Two-sided bounds on the three lowest P° levels of charges −2, −1, +4 with masses 1, 2, ∞

Particles 1, 2 and 3 have charges −2, −1, +4 and masses 1, 2, ∞, and move in continuous space. With ħ = 1,
H = p₁²/2 + p₂²/4 − 8/r₁ − 4/r₂ + 2/r₁₂,
where r₁ and r₂ are measured from particle 3.
The P° sector has L = 1 and odd parity. Its continuum starts at E∞ = −32, the 1s energy of the pair (1, 3). Enclose its lowest levels E₁ ≤ E₂ ≤ E₃, relative to the binding energies Bₖ = E∞ − Eₖ.

Bounds and the final ranges are rounded outwards (lower ends down, upper ends up). Gaps, shortfalls and percentages come from the printed numbers, unless stated otherwise.

Dropping the repulsion. Removing the positive term 2/r₁₂ lowers every level and leaves the hydrogenic energies −32/n₁² − 16/n₂², of which those with both particles above 1s lie in the continuum. So E₁ ≥ −36.0000 (1s2p), E₂ ≥ −33.7778 (1s3p), E₃ ≥ −33.0000 (1s4p) and E₄ ≥ −32.6400 (1s5p). Particle 1's orbital is named first. The radial functions begin 1s ∝ exp(−8r₁), 2p ∝ r₂ exp(−4r₂), 3p ∝ r₂(1 − (4/3)r₂) exp(−(8/3)r₂), 4p ∝ r₂(1 − 2r₂ + 0.8r₂²) exp(−2r₂) and 5p ∝ r₂(1 − 2.4r₂ + 1.536r₂² − 0.273r₂³) exp(−1.6r₂).

Bazley's projection. Part of the repulsion can be put back: summed over the lowest j of these states, Cauchy–Schwarz gives 1/r₁₂ ≥ Σ |m⟩(D⁻¹)ₘₙ⟨n| with Dₘₙ = ⟨m|r₁₂|n⟩. For 1s2p, 1s3p, 1s4p and 1s5p,
D ≈ [0.656, −0.214, −0.0884, −0.0531; −0.214, 1.58, −0.466, −0.190; −0.0884, −0.466, 2.88, −0.795; −0.0531, −0.190, −0.795, 4.57],
2D⁻¹ ≈ [3.25, 0.514, 0.209, 0.0956; 0.514, 1.43, 0.279, 0.114; 0.209, 0.279, 0.788, 0.151; 0.0956, 0.114, 0.151, 0.470],
whose diagonal keeps 84%, 82%, 80% and 74% of their mean repulsions 3.88, 1.74, 0.984 and 0.632. Adding such a matrix, unrounded, to the j energies and diagonalizing gives the bounds below, for some of the j tried. States left out keep their energies, and are named in brackets where they set a bound.
j | up to | E₁ ≥ | E₂ ≥ | E₃ ≥ | E₄ ≥
1 | 1s2p | −33.7778 (1s3p) | −33.0000 (1s4p) | −32.9494 | −32.6400 (1s5p)
2 | 1s3p | −33.0978 | −33.0000 (1s4p) | −32.6400 (1s5p) | −32.4445 (1s6p)
3 | 1s4p | −33.0978 | −32.6400 (1s5p) | −32.4707 | −32.4445 (1s6p)
4 | 1s5p | −33.0976 | −32.4727 | −32.4445 (1s6p) | −32.3266 (1s7p)
5 | 1s6p | −33.0974 | −32.4727 | −32.3266 (1s7p) | −32.2618
6 | 1s7p | −33.0973 | −32.4727 | −32.2618 | −32.2500 (1s8p)
7 | 1s8p | −33.0972 | −32.4727 | −32.2618 | −32.1976 (1s9p)
8 | 1s9p | −33.0972 | −32.4727 | −32.2618 | −32.1660
14 | 1s15p | −33.0970 | −32.4727 | −32.2618 | −32.1660

Temple and Lehmann. Take the bound on E₄ as ρ = −32.166. No level lies between E₃ and ρ, so (H − E₃)(H + 32.166) ≥ 0. Any ψ with ⟨H⟩ < −32.166 and variance σ² then gives E₃ ≥ ⟨H⟩ − σ²/(−32.166 − ⟨H⟩). Temple's bound uses the third Rayleigh–Ritz function, and Lehmann's the function that maximizes the right-hand side, among
ψ = [w₂P(Ω) + w₁P(Ω − 2)] exp(−8r₁ − 0.77r₂) + [w₂P(Ω − 1) + w₁P(Ω − 2)] exp(−9.2r₁ − 9.2r₂),
where wⱼ = xⱼ + iyⱼ, and each P(n) is any polynomial of degree n in r₁, r₂, r₁₂ (absent for n < 0). For φ = w₂ exp(−8r₁ − 0.77r₂), with θᵢ the angle at particle i,
Hφ/φ ≈ −32.148 − 3.23/r₂ + 2/r₁₂,
[H, r₁₂]φ/φ ≈ −2/r₁₂ + 8 cos θ₁ + 0.385 cos θ₂ + 0.5w₁/(w₂r₁₂),
so a factor 1 + (4/3)r₁₂ cancels φ's pole at r₁₂ = 0. The table gives the Ritz upper bound, that function's variance, the two lower bounds, and the gap from Lehmann to Ritz.
Ω | terms | Ritz | σ² | Temple | Lehmann | gap/B₃ | seconds
1 | 5 | −20.32 | 437 | – | – | – | 0.01
2 | 16 | −32.228 | 0.0350 | −32.80 | −32.292 | 0.25 | 0.03
3 | 38 | −32.247 | 0.0343 | −32.68 | −32.264 | 0.067 | 0.07
4 | 75 | −32.2518 | 0.00976 | −32.37 | −32.2605 | 0.034 | 0.2
5 | 131 | −32.25242 | 0.001433 | −32.270 | −32.2554 | 0.012 | 0.8
6 | 210 | −32.25246 | 1.82e-4 | −32.2546 | −32.25305 | 0.0023 | 3
Up to Ω = 1 the Ritz value exceeds −32.166, so no lower bound is given. Interval arithmetic certifies −32.25305 ≤ E₃ ≤ −32.25246, and the upper bound gives the scale B₃ ≈ 0.2525.

A certificate of 10 terms:
ψ = (1 − 3.1r₂ − 0.027r₁₂ + 1.9r₂² + 0.018r₂r₁₂ − 0.29r₂³ − 0.0025r₂²r₁₂) w₂ exp(−8r₁ − 0.77r₂) + (−1.5 − 34r₂² − 22r₁r₂) w₂ exp(−9.2r₁ − 9.2r₂)
has ⟨H⟩ ≈ −32.2046 and σ² ≈ 0.00236. Subtracting 0.00236/0.0386 gives E₃ ≥ −32.266, which is 0.054 B₃ short of the upper bound. Refitting without each term in turn, with unrounded coefficients, multiplies the shortfall by 1.1, 1.5, 1.0, 2.5, 1.0, 4.5, 1.0, 1.1, 1.1, 1.1. With so few terms the bound is still weaker than Bazley's −32.2618.

Uncertified moments of three trial functions for E₃, where a cusp is the mean logarithmic slope of ψ at contact:
function | Ritz, Ω = 2 | Lehmann, Ω = 2 | Ritz, Ω = 6
⟨r₁⟩ | 0.1875 | 0.1875 | 0.1875
⟨r₂⟩ | 7.657 | 7.496 | 5.689
⟨r₁₂⟩ | 7.659 | 7.498 | 5.694
⟨1/r₁₂⟩ | 0.1618 | 0.1463 | 0.2525
cusp in r₁ (Kato's value: −8) | −8.002 | −8.000 | −8.000

Level 2. The lower bound on E₃, rounded down, now serves as ρ = −32.254, with
ψ = [w₂P(Ω) + w₁P(Ω − 2)] exp(−8r₁ − 2.3r₂) + [w₂P(Ω − 1) + w₁P(Ω − 2)] exp(−9.2r₁ − 9.2r₂). Its first term has Hφ/φ ≈ −33.3225 − 1.7/r₂ + 2/r₁₂.
Ω | terms | Ritz | σ² | Temple | Lehmann | gap/B₂ | seconds
1 | 5 | −32.00 | 3.53 | – | – | – | 0.01
2 | 16 | −32.38 | 0.618 | −37.3 | −33.00 | 1.4 | 0.04
3 | 38 | −32.438 | 0.143 | −33.22 | −32.509 | 0.16 | 0.09
4 | 75 | −32.4484 | 0.0288 | −32.60 | −32.4547 | 0.014 | 0.3
5 | 131 | −32.44996 | 0.00469 | −32.474 | −32.45054 | 0.0013 | 0.8
6 | 210 | −32.450154 | 5.92e-4 | −32.4532 | −32.450212 | 1.3e-4 | 3
Up to Ω = 1 the Ritz value exceeds −32.254, so no lower bound is given. So −32.450212 ≤ E₂ ≤ −32.450154, and the upper bound gives the scale B₂ ≈ 0.4502.

A certificate of 9 terms:
ψ = (1 + 1.2r₂² − 0.85r₁r₂ + 0.86r₁r₁₂ − 1.3r₂³ + 0.29r₁r₂² − 0.3r₁r₁₂²) w₂ exp(−8r₁ − 2.3r₂) + (10r₂r₁₂ + 4.5r₁r₁₂) w₂ exp(−9.2r₁ − 9.2r₂)
has ⟨H⟩ ≈ −32.434 and σ² ≈ 0.0468. Subtracting 0.0468/0.18 gives E₂ ≥ −32.70, which is 0.55 B₂ short of the upper bound. Refitted without each term in turn, the shortfall grows by factors of 1.7, 1.6, 1.3, 1.3, 2.6, 1.3, 1.3, 1.4, 1.2. With so few terms the bound is still weaker than Bazley's −32.4727.

What mattered for E₂. With the space at Ω = 4 restricted in one way at a time, the unrounded bounds lie this far from the unrounded Ritz value at Ω = 6, in units of B₂:
restriction | terms | Ritz above | Lehmann below
full space | 75 | 0.0039 | 0.010
without exp(−9.2r₁ − 9.2r₂) | 45 | 0.011 | 0.21
no r₁₂ in P | 37 | 0.0074 | 0.36
even powers of r₁₂ in P | 49 | 0.0046 | 0.29
P linear in r₁₂ | 59 | 0.0039 | 0.081
P quadratic in r₁₂ | 70 | 0.0039 | 0.016
only the factor w₂ | 55 | 0.0042 | 0.059
exact cusps for each factor and exponential | 46 | 0.0073 | 0.090

Level 1. The lower bound on E₂, rounded down, now serves as ρ = −32.451, with
ψ = [w₂P(Ω) + w₁P(Ω − 2)] exp(−8r₁ − 3.4r₂) + [w₂P(Ω − 1) + w₁P(Ω − 2)] exp(−9.2r₁ − 9.2r₂). Its first term has Hφ/φ ≈ −34.89 − 0.6/r₂ + 2/r₁₂.
Ω | terms | Ritz | σ² | Temple | Lehmann | gap/B₁ | seconds
0 | 1 | −32.574 | 3.74 | −63 | −63 | 30 | 0.01
1 | 5 | −32.961 | 0.912 | −34.8 | −33.91 | 0.93 | 0.01
2 | 16 | −33.012 | 0.173 | −33.33 | −33.12 | 0.11 | 0.04
3 | 38 | −33.017 | 0.0205 | −33.054 | −33.030 | 0.013 | 0.1
4 | 75 | −33.01798 | 0.00192 | −33.0214 | −33.0191 | 0.0011 | 0.3
5 | 131 | −33.018010 | 1.55e-4 | −33.01829 | −33.018104 | 9.2e-5 | 0.8
6 | 210 | −33.018012 | 1.704e-5 | −33.018043 | −33.018026 | 1.4e-5 | 3
At Ω = 2, by the unrounded values, Lehmann gives up about 0.0043 in ⟨H⟩ to cut σ² from 0.173 to 0.0620. So −33.018026 ≤ E₁ ≤ −33.018012, and the upper bound gives the scale B₁ ≈ 1.018.

A certificate of 8 terms:
ψ = (r₂ − 0.76r₂² − 0.19r₁r₂ + 0.19r₁r₁₂ + 0.71r₂³) w₂ exp(−8r₁ − 3.4r₂) + (0.29 + 1.8r₂r₁₂ + 1.7r₁r₁₂) w₂ exp(−9.2r₁ − 9.2r₂)
has ⟨H⟩ ≈ −33.003 and σ² ≈ 0.0720. Subtracting 0.0720/0.552 gives E₁ ≥ −33.14, which is 0.12 B₁ short of the upper bound. Refitted without each term in turn, the shortfall grows by factors of 5.5, 1.7, 1.8, 1.9, 2.6, 2.9, 1.9, 2.2. With so few terms the bound is still weaker than Bazley's −33.0970.

Lehmann's bound on E₁ at Ω = 4, with other proved values of ρ, each rounded down, and its shortfall from the upper bound −33.018012:
level that ρ bounds, and how | ρ | E₁ ≥ | shortfall/B₁
E₂, Bazley, j = 1 | −33 | −33.053 | 0.034
E₂, Bazley, j = 14 | −32.473 | −33.0191 | 0.0011
E₂, as above | −32.451 | −33.0191 | 0.0011
Lehmann's method can also skip a level. Bazley gives E₃ ≥ −32.262, and if (H − E)(H + 32.262) is negative on a two-dimensional space, then two levels lie in between, so E₁ > E. At Ω = 4 that gives E₁ ≥ −33.0189, and cuts the shortfall from 0.0011 to 8.7e-4 B₁.

Bazley's slack. At j = 14, with an eigenvector of about 0.828 1s2p − 0.560 1s3p − 0.021 1s4p − 0.018 1s5p + …, the bound E₁ ≥ −33.0970 falls short of the best upper bound by 0.078 B₁. By the unrounded bounds, adding the single state 2s2p recovers 2.6% of the shortfall, 2p2s 6.7%, 2s3p 0.034%, 2p3s 0.065%, 2p3d 7.3% and 3s2p 0.22%. These gains needn't add, and these states together recover 16%.

What follows. Far out, particle 2 feels −2/r and has reduced mass 2, so B = 4/ν² defines an effective quantum number ν. The last 3 columns show how far each lower bound falls short of the best upper one, divided by that level's scale.
k | Bₖ | ν | no repulsion | Bazley | Lehmann
1 | 1.018012 to 1.018026 | 1.982 to 1.983 | 2.9 | 0.078 | 1.4e-5
2 | 0.450154 to 0.450212 | 2.980 to 2.981 | 2.9 | 0.050 | 1.3e-4
3 | 0.25246 to 0.25305 | 3.975 to 3.981 | 3.0 | 0.037 | 0.0023